Temple's inequality for a lattice exciton on two triangles that share a side

The bonds ⟨ij⟩ are 1–2, 1–3, 2–3, 2–4, 3–4. An electron hops with amplitude −t and a hole with −t′. They have energy U on the same site and V on bonded sites. Enclose the lowest eigenvalue E₀ for
  (a) t = 1; t′ = 4 on 2–3 and 1 elsewhere; U = −12; V = −1
  (b) t = 1; t′ = 4; U = −8; V = −1
  (c) t = 3; t′ = 1; U = −8; V = −1

Bounds on energies and overlaps are rounded outwards (lower ones down, upper ones up). Percentages come from the rounded numbers as printed.

(a) Let ψ depend on the particles' sites, in the order named. No off-diagonal element is positive, so by Perron–Frobenius some ground state is nonnegative and has every symmetry. Up to the site permutations (1 4) and (2 3), the amplitudes (with their weights) are ψ₁ on [1,1] (2), ψ₂ on [1,2] (4), ψ₃ on [1,4] (2), ψ₄ on [2,1] (4), ψ₅ on [2,2] (2), ψ₆ on [2,3] (2). The weight w counts the configurations that share an amplitude. H is symmetric for the squared norm Σ wψ², and ⟨H⟩ = Σ wψ(Hψ)/Σ wψ². On the amplitudes, H acts as
  (Hψ)₁ = −12ψ₁ − 2ψ₂ − 2ψ₄
  (Hψ)₂ = −ψ₁ − 5ψ₂ − ψ₃ − ψ₅ − ψ₆
  (Hψ)₃ = −2ψ₂ − 2ψ₄
  (Hψ)₄ = −ψ₁ − ψ₃ − 2ψ₄ − ψ₅ − ψ₆
  (Hψ)₅ = −2ψ₂ − 2ψ₄ − 12ψ₅ − 5ψ₆
  (Hψ)₆ = −2ψ₂ − 2ψ₄ − 5ψ₅ − ψ₆

Delete row and column 5. What is left maps (5, 1, 1, 1, 1) to (−64, −12, −4, −9, −5), so none of its levels is below the smallest entry-by-entry ratio of the second vector to the first (Barta). By interlacing, the second level of these equations is at least β = −64/5. Then ⟨(H − E₀)(H − β)⟩ ≥ 0 gives E₀ ≥ ⟨H⟩ − σ²/(β − ⟨H⟩), for a state of variance σ² with ⟨H⟩ < β (Temple), while E₀ ≤ ⟨H⟩.

ψ = (1, 1, 0, 1, 4, 2) has Hψ = (−16, −12, −4, −9, −62, −26), and
  ⟨ψ|ψ⟩ = 2 + 4 + 4 + 32 + 8 = 50
  ⟨ψ|Hψ⟩ = −32 − 48 − 36 − 496 − 104 = −716
  ⟨Hψ|Hψ⟩ = 512 + 576 + 32 + 324 + 7688 + 1352 = 10484
So ⟨H⟩ = −716/50 = −14.32 and σ² = 10484/50 − (716/50)² = 4.6176. In terms of the three sums, Temple's bound is (β⟨ψ|Hψ⟩ − ⟨Hψ|Hψ⟩)/(β⟨ψ|ψ⟩ − ⟨ψ|Hψ⟩), so E₀ ≥ [−(64/5)·(−716) − 10484]/[−(64/5)·50 + 716] = −1649/95 ≥ −17.3579.

ψ = (4, 3, 1, 2, 16, 7) has Hψ = (−58, −43, −10, −32, −237, −97), and
  ⟨ψ|ψ⟩ = 32 + 36 + 2 + 16 + 512 + 98 = 696
  ⟨ψ|Hψ⟩ = −464 − 516 − 20 − 256 − 7584 − 1358 = −10198
  ⟨Hψ|Hψ⟩ = 6728 + 7396 + 200 + 4096 + 112338 + 18818 = 149576
So ⟨H⟩ = −10198/696 = −5099/348 ≤ −14.6522 and σ² = 149576/696 − (10198/696)² ≈ 0.2182. Then E₀ ≥ [−(64/5)·(−10198) − 149576]/[−(64/5)·696 + 10198] ≥ −14.7701. This state's squared overlap with the ground state is at least (β − ⟨H⟩)/(β − E₀) (Eckart), and so by the lower bound at least 0.940.

Hence −14.7701 ≤ E₀ ≤ −14.6522, a gap of 4.4% of the trial energy's depth below the best unsymmetrized configuration (at −12). Numerically (uncertified) E₀ ≈ −14.6675, so the lower bound has 87% of the slack.

(b) Now
  (Hψ)₁ = −8ψ₁ − 8ψ₂ − 2ψ₄
  (Hψ)₂ = −4ψ₁ − 5ψ₂ − 4ψ₃ − ψ₅ − ψ₆
  (Hψ)₃ = −8ψ₂ − 2ψ₄
  (Hψ)₄ = −ψ₁ − ψ₃ − 2ψ₄ − 4ψ₅ − 4ψ₆
  (Hψ)₅ = −2ψ₂ − 8ψ₄ − 8ψ₅ − 5ψ₆
  (Hψ)₆ = −2ψ₂ − 8ψ₄ − 5ψ₅ − ψ₆

Delete row and column 4. What is left maps (5, 4, 3, 3, 2) to (−72, −57, −32, −42, −25), so β = −72/5.

ψ = (2, 2, 1, 2, 4, 3) has Hψ = (−36, −29, −20, −35, −67, −43), and
  ⟨ψ|ψ⟩ = 8 + 16 + 2 + 16 + 32 + 18 = 92
  ⟨ψ|Hψ⟩ = −144 − 232 − 40 − 280 − 536 − 258 = −1490
  ⟨Hψ|Hψ⟩ = 2592 + 3364 + 800 + 4900 + 8978 + 3698 = 24332
So ⟨H⟩ = −1490/92 = −745/46 ≤ −16.1956 and σ² = 24332/92 − (1490/92)² ≈ 2.1791. Then E₀ ≥ [−(72/5)·(−1490) − 24332]/[−(72/5)·92 + 1490] = −7190/413 ≥ −17.4093.

ψ = (7, 6, 4, 7, 14, 9) has Hψ = (−118, −97, −62, −117, −225, −147), and
  ⟨ψ|ψ⟩ = 98 + 144 + 32 + 196 + 392 + 162 = 1024
  ⟨ψ|Hψ⟩ = −1652 − 2328 − 496 − 3276 − 6300 − 2646 = −16698
  ⟨Hψ|Hψ⟩ = 27848 + 37636 + 7688 + 54756 + 101250 + 43218 = 272396
So ⟨H⟩ = −16698/1024 = −8349/512 ≤ −16.3066 and σ² = 272396/1024 − (16698/1024)² ≈ 0.1052. Then E₀ ≥ [−(72/5)·(−16698) − 272396]/[−(72/5)·1024 + 16698] ≥ −16.3619. This state's squared overlap with the ground state is at least 0.971.

Hence −16.3619 ≤ E₀ ≤ −16.3066, a gap of 0.67% of the trial energy's depth below the best unsymmetrized configuration (at −8). Numerically E₀ ≈ −16.3148, so the lower bound has 85% of the slack.

(c) Now
  (Hψ)₁ = −8ψ₁ − 2ψ₂ − 6ψ₄
  (Hψ)₂ = −ψ₁ − 2ψ₂ − ψ₃ − 3ψ₅ − 3ψ₆
  (Hψ)₃ = −2ψ₂ − 6ψ₄
  (Hψ)₄ = −3ψ₁ − 3ψ₃ − 4ψ₄ − ψ₅ − ψ₆
  (Hψ)₅ = −6ψ₂ − 2ψ₄ − 8ψ₅ − 4ψ₆
  (Hψ)₆ = −6ψ₂ − 2ψ₄ − 4ψ₅ − ψ₆

Delete row and column 5. What is left maps (5, 2, 2, 3, 2) to (−62, −17, −22, −35, −20), so β = −62/5.

ψ = (2, 2, 1, 2, 4, 2) has Hψ = (−32, −25, −16, −23, −56, −34), and
  ⟨ψ|ψ⟩ = 8 + 16 + 2 + 16 + 32 + 8 = 82
  ⟨ψ|Hψ⟩ = −128 − 200 − 32 − 184 − 448 − 136 = −1128
  ⟨Hψ|Hψ⟩ = 2048 + 2500 + 512 + 2116 + 6272 + 2312 = 15760
So ⟨H⟩ = −1128/82 = −564/41 ≤ −13.7560 and σ² = 15760/82 − (1128/82)² ≈ 2.9649. Then E₀ ≥ [−(62/5)·(−1128) − 15760]/[−(62/5)·82 + 1128] = −2216/139 ≥ −15.9425.

ψ = (8, 7, 4, 6, 15, 9) has Hψ = (−114, −98, −50, −84, −210, −123), and
  ⟨ψ|ψ⟩ = 128 + 196 + 32 + 144 + 450 + 162 = 1112
  ⟨ψ|Hψ⟩ = −1824 − 2744 − 400 − 2016 − 6300 − 2214 = −15498
  ⟨Hψ|Hψ⟩ = 25992 + 38416 + 5000 + 28224 + 88200 + 30258 = 216090
So ⟨H⟩ = −15498/1112 = −7749/556 ≤ −13.9370 and σ² = 216090/1112 − (15498/1112)² ≈ 0.0842. Then E₀ ≥ [−(62/5)·(−15498) − 216090]/[−(62/5)·1112 + 15498] ≥ −13.9919. This state's squared overlap with the ground state is at least 0.965.

Hence −13.9919 ≤ E₀ ≤ −13.9370, a gap of 0.92% of the trial energy's depth below the best unsymmetrized configuration (at −8). Numerically E₀ ≈ −13.9441, so the lower bound has 87% of the slack.